Ten spin-polarized electrons in a two-dimensional parabolic dot

N = 10 spin-polarized electrons have H = Σ½(pᵢ² + rᵢ²) + ΣV(rᵢⱼ) on ℝ², in oscillator units, with V = 4/r for each of 45 pair distances r. The ratio of the oscillator length to the effective Bohr radius is thus 4. E is the ground-state energy.

Bounds are rounded outwards (lower ones down, upper ones up), and the constants in the Onsager bound in the safe direction. Gaps come from the printed numbers.

Filling shells gives 1 × 1 + 2 × 2 + 3 × 3 + 4 × 4 = 30 for V = 0, of which 29 is internal. Keeping fractions x of the internal kinetic energy and y of the trap leaves 29√(xy).

Tangent: convexity in r² gives 1/r ≥ 3/(2 × 3.7) − r²/(2 × 3.7³). Over 45 pairs that uses 10 × 4/3.7³ = 0.78969 of the trap, so E ≥ 1 + 29√0.21031 + 270/3.7, at least 87.27.

Pairs: give them 0.3 of the kinetic energy and 0.85 of the trap, as 0.6p²/10 + 0.85r²/20 + 4/r each. Its levels are certified to be at least 1.7538 in odd states. So E ≥ 1 + 29√(0.7 × 0.15) + 45 × 1.7538 ≥ 89.31. Giving them everything, as Hall and Post do, yields 88.49.

Onsager: centre a countercharge 10 on the centre of mass, ρ = 0, with surface density ∝ √(4.95² − ρ²). In the plane its potential is at least 7.5π(1 − ρ²/49.005)/4.95, and its self-energy is 30π/4.95. Spreading each electron on a sphere of radius 4.95/√30 costs at most √30/4.95. As field energy is positive, ΣV + 0.777062 × ½Σρᵢ² ≥ 4 × (28.5599 − 11.0652) up to rounding, so E ≥ 1 + 29√0.222938 + 69.9788, at least 84.67.

From above, take the closed-shell determinant at internal frequency Ω. By relative quanta q, with 1/r in units of √(πΩ/2):
q | pairs | ⟨1/r⟩ | product
1 | 185/8 | 1/2 | 11.563
3 | 65/4 | 3/8 | 6.094
5 | 45/8 | 5/16 | 1.758
The sum is 19.415, so the energy is 1 + 14.5(Ω + 1/Ω) + 97.332√Ω, and Ω = 0.4 gives E ≤ 104.61.

Relative to the shift 104.61 − 30, the gaps are 23% for the tangent, 21% for pairs and 27% for Onsager, so 89.31 ≤ E ≤ 104.61.

For other N:
N | free | tangent point | tangent bound | radius | Onsager | Ω | upper
5 | 11 | 3.05 | 26.10 | 4.25 | 22.25 | 0.48 | 30.10
9 | 26 | 3.6 | 72.94 | 4.85 | 69.53 | 0.41 | 87.03
11 | 35 | 3.85 | 102.98 | 5.1 | 101.49 | 0.39 | 124.24
20 | 85 | 4.6 | 284.27 | 6.05 | 304.85 | 0.34 | 353.29